Gap between bands −2 and −1 in the continuum model of graphene twisted by 2°, with a sublattice mass

Write wave vectors in the basis of two unit moiré reciprocal vectors, the second 60° anticlockwise of the first, so that G has integer entries and K = (1/3, 1/3). In one valley and in meV, layer 1 has 600 σ·p + 30 σz with p = k + G + K, and layer 2 has 600 σ·p with p = k + G − K. Tunnelling from 2 to 1 is T = Σ (100 σ·n) exp(iq·r), over q = (−1/3, −1/3), (2/3, −1/3), (−1/3, 2/3), where n is q's direction turned anticlockwise by 90°. Number the bands in order as …, −1, 1, …, continuing from the bare cones. Bound Δ = min E₋₁(k) − max E₋₂(k).

Bounds, including those on ‖W‖ and |k| below, are rounded outwards (lower ones down, upper ones up). Percentages and bounds on Δ come from the printed numbers.

T has two off-diagonal entries, each 100 times a sum of three phases. So W, which is all of H but the kinetic term, has ‖W‖ ≤ 3×100 + 30 = 330.

H has no lowest level, so a truncated matrix A gives no bound by itself. In the window |E| < 380, and for |k| ≤ 0.578, an omitted wave keeps a margin d = 600(|G ± K| − 0.578) − 330 − 380. If every d is positive, the omitted block of H − E has an inverse between ±1/d, even while W is being switched on. So by the Schur complement, with N states kept, bands −2 and −1 lie between levels N/2 − 1 and N/2 of A − R and the same levels of A + R, where R = Σ W|p⟩⟨p|W/d over the omitted states. A bound counts only if it falls inside the window. Where a coarse search puts the edges:

states | least d | E₋₂ at M′, in A | certified | E₋₁ at Γ, in A | certified
24 | 600(√(7/3) − 0.578) − 710 ≈ −140 | −250.68 | no bound | −159.16 | no bound
48 | 600(√(13/3) − 0.578) − 710 ≈ 192 | −249.68 | [−249.95, −249.37] | −159.126 | [−159.145, −159.105]
108 | 600(√(25/3) − 0.578) − 710 ≈ 675 | −249.664 | [−249.664, −249.663] | −159.128 | [−159.128, −159.127]

In A, E₋₂ is too low with 24 or 48 states, and E₋₁ is too low with 24 states and too high with 48 states. Threefold rotations leave 1/3 of the zone, a polygon with corners Γ = (0, 0), M′ = (1/2, −1/2), M = (0, 1/2), K′ = (2/3, −1/3) and K = (1/3, 1/3).

k | bare cones | E₋₂ | E₋₁
Γ | −346, −346 | [−257.7, −257.6] | [−159.2, −159.1]
M′ | −173, −173 | [−249.7, −249.6] | [−76.0, −75.9]
K | −346, 0 | [−322.9, −322.8] | [−6.0, −5.9]
K′ | −346, 0 | [−321.8, −321.7] | [−24.1, −24.0]

A is affine in k. On a triangle, the top Ritz value of A + R in the centre's states up to band −2 is convex, and so greatest at a corner. Six triangles give E₋₂ ≤ −201.1, as the worst cell keeps the better bound that the same test gave on a larger cell, from which it was cut:

corners | top Ritz value there | bound kept from a larger cell
Γ, M, (1/6, 1/6) | −213.6, −209.9, −262.0 | –
Γ, (1/3, −1/6), K | −213.6, −228.9, −246.1 | –
Γ, M′, (1/3, −1/6) | −213.8, −209.7, −260.8 | –
(1/6, 1/6), M, K | −256.8, −224.2, −313.6 | –
(1/3, −1/6), M′, K′ | −255.6, −223.7, −312.5 | –
(1/3, −1/6), K′, K | −247.1, −279.6, −199.9 | −201.1 on Γ, K′, K

For E₋₁, add to A − R a large multiple of the projector on the centre's states up to band −2. By its rank, the least eigenvalue is still at most the level that bounds E₋₁. That is concave, and so least at a corner. Six triangles give E₋₁ ≥ −200.0:

corners | least eigenvalue there
Γ, M, (1/6, 1/6) | −200.0, −96.0, −106.0
Γ, (1/3, −1/6), K | −200.0, −140.8, −83.9
Γ, M′, (1/3, −1/6) | −199.7, −96.3, −107.7
(1/6, 1/6), M, K | −106.0, −98.4, −17.5
(1/3, −1/6), M′, K′ | −107.6, −99.1, −35.2
(1/3, −1/6), K′, K | −113.2, −66.0, −131.2

Conversely, E₋₂ ≥ −249.661196 at about (0.501, −0.499), found by the bisection below, and E₋₁ ≤ −159.127547 at Γ, so Δ ≤ 90.533649. The slack is the distance to that, as a share of its size. Now bisect the worst cell repeatedly, each half keeping its parent's bound if that is better.

triangles | max E₋₂ ≤ | min E₋₁ ≥ | Δ ≥ | slack | time
6 + 6 | −201.1 | −200.0 | 1.1 | 99% | 0.2 s
24 + 24 | −231.9 | −160.9 | 71.0 | 22% | 0.9 s
100 + 100 | −249.46 | −159.13 | 90.33 | 0.22% | 3.8 s
400 + 100 | −249.661167 | −159.127549 | 90.533618 | 3.4×10⁻⁵% | 9.0 s

So 90.533618 ≤ Δ ≤ 90.533649 meV. Discarding the cells whose bounds rule them out puts the maximum within 0.002 of (0.501, −0.499) and the minimum within 0.00015 of Γ, up to symmetry, so the gap is indirect.